Local-energy lower bounds in the M = 0⁺ sector of charges −2, −1, +4 with masses 6, 1, 1 in a plane

Particles 1, 2 and 3 have charges −2, −1, +4 and masses 6, 1, 1, and move in a continuous plane, with 1/r potentials. With ħ = 1,
H = p₁²/12 + p₂²/2 + p₃²/2 − 8/r₁ − 4/r₂ + 2/r₁₂,
where r₁ and r₂ are measured from particle 3 and p₃ = −p₁ − p₂.
The M = 0⁺ sector has angular momentum 0 and even parity under reflection. Its continuum starts at E∞ = −768/7, the 1s energy of the pair (1, 3), whose reduced mass is 6/7. Bound the bottom E₁ of its spectrum from below without knowing any higher level, with gaps relative to the binding energy B = E∞ − E₁.

Bounds and the final range are rounded outwards (lower ends down, upper ends up). Gaps come from the printed numbers.

Barta's inequality. Take φ = exp(−S), which needn't be normalizable. Writing ψ = φf gives ⟨H⟩ = ∫ |φ|² Σᵢ|∇ᵢf|²/(2mᵢ) + ⟨Hφ/φ⟩, so E₁ is at least the infimum of the local energy Hφ/φ = V + Σᵢ(ΔᵢS − |∇ᵢS|²)/(2mᵢ). The poles of the potential V cancel if S's slope in each distance is exactly that pair's reduced mass times its attraction, divided by ½ (in a plane), here (6/7) × 8/0.5, 0.5 × 4/0.5 and −(6/7) × 2/0.5. That gives S₀ = (96/7)r₁ + 4r₂ − (24/7)r₁₂ and, with θᵢ the angle at particle i,
Hφ/φ = −928/7 + (384/49) cos θ₁ + (96/7) cos θ₂ − (384/7) cos θ₃.
This is least on a straight line, since a stationary triangle would need all three cosines' coefficients to share a strict sign. With particle 1, 2 or 3 in the middle it is −8896/49, −9472/49 or −2752/49, so E₁ ≥ −9472/49. Dropping the repulsion and p₃² gives −800, which is worse. From above, 140 Hylleraas terms give E₁ ≤ −116.42, which sets the scale B ≈ 6.71.

Cubic corrections. Take S = S₀ + P/(ℓ² + r₁² + r₂²) with ℓ = 0.2, where the cubic P leaves those slopes unchanged wherever two particles meet. Hφ/φ is concave in P, so the best P solves a convex problem. Its terms were dropped one at a time, always the one least missed on a sample of triangles. The table admits them in the reverse order, and gives the best bound so far:
term added | E₁ ≥ | gap/B
r₁₂² | −9472/49 | 11
r₁³ | −181.7 | 9.7
r₂(r₁² − r₁₂²) | −160.1 | 6.5
r₂³ | −157.7 | 6.2
[r₁r₂(r₁ + r₂ − r₁₂) + r₁₂(r₁² + r₂²)/2] | −156.8 | 6.0
r₁₂³ | −156.1 | 5.9
r₁(r₂² − r₁₂²) | −146.8 | 4.5
r₁² | −145.3 | 4.3
r₂² | −144.1 | 4.1
r₁₂(r₁² − r₂²) | −144 | 4.1
With all the terms, ℓ = 0.03 gives −170.2, ℓ = 0.07 gives −157.1 and ℓ = 0.5 gives −152.7.

Certificates. Clearing denominators turns Hφ/φ − E into a polynomial of degree 11, and its Bernstein coefficients are checked to be nonnegative on boxes of size and shape that cover all triangles, however large. With P's coefficients rounded, which can cost a little,
P = 0.99r₁₂² − 5.8r₁³ − r₂(r₁² − r₁₂²) proves E₁ ≥ −160.3;
P = 0.9r₁₂² − 4.1r₁³ − 0.76r₂³ − 0.68r₂(r₁² − r₁₂²) proves E₁ ≥ −157.8;
P = 0.33r₁² + 0.12r₂² + 0.97r₁₂² − 6r₁³ − 3.3r₂³ − 2.8r₁₂³ − 2.7r₁(r₂² − r₁₂²) − 4.3r₂(r₁² − r₁₂²) + 5[r₁r₂(r₁ + r₂ − r₁₂) + r₁₂(r₁² + r₂²)/2] proves E₁ ≥ −144.4. On a few triangles, the local energy of S₀ compares as follows with that for the last P, whose three parts use the unrounded slopes:
r₁, r₂, r₁₂ | Hφ/φ for S₀ | S's three slopes | V | terms linear in S | quadratic term | Hφ/φ
0.07, 0.14, 0.21 | −56 | 13.0, 2.93, 2.49 | −133.3 | 91.7 | −85.0 | −126.6
0.07, 0.35, 0.28 | −182 | 13.8, −0.0908, 2.72 | −118.6 | 119.0 | −107.6 | −107.2
0.07, 0.35, 0.42 | −56 | 13.5, 0.0370, 2.26 | −120.952 | 97.446 | −113.833 | −137.339
0.14, 0.07, 0.07 | −193 | 10.7, 4.37, −0.298 | −86 | 110 | −133 | −109
0.14, 0.21, 0.28 | −101 | 11.1, 1.99, 2.49 | −69 | 20 | −81 | −130
0.21, 0.28, 0.35 | −117 | 10.0, 2.04, 2.12 | −46.667 | 10.139 | −70.665 | −107.193
0.28, 0.35, 0.07 | −182 | 11.5, 3.04, −1.67 | −11.4 | 23.0 | −120.4 | −108.8
0.35, 0.14, 0.28 | −165 | 6.89, 5.31, 1.30 | −44 | 54 | −80 | −70

What holds the cubic bound down at ℓ = 0.2. The dual optimum (uncertified) is a distribution over the triangles where Hφ/φ is least. Each row merges nearby triangles and shows the heaviest:
weight | r₁, r₂, r₁₂
38% | 0.078, 0.192, 0.238
19% | infinitely large, as 1.00 : 1.00 : ≈ 0 (flat)
16% | 0.0593, 0.0593, ≈ 0 (flat)
8% | 0.014, 0.125, 0.111 (flat)
8% | 0.007, 0.131, 0.124 (flat)
8% | 0.0852, ≈ 0, 0.0852 (flat)
3% | all others

Higher degrees. Take S = S₀ + P/(ℓ² + r₁² + r₂²)ⁿ, with P of degree 2n + 1 and ℓ from a coarse scan:
n | coefficients | ℓ | E₁ ≥ | gap/B | seconds
1 | 10 | 0.2 | −144 | 4.1 | 0.8
2 | 40 | 0.1 | −121.05 | 0.69 | 5
3 | 98 | 0.07 | −117.46 | 0.15 | 40
So −117.46 ≤ E₁ ≤ −116.42. The binding energy lies between 6.70 and 7.75.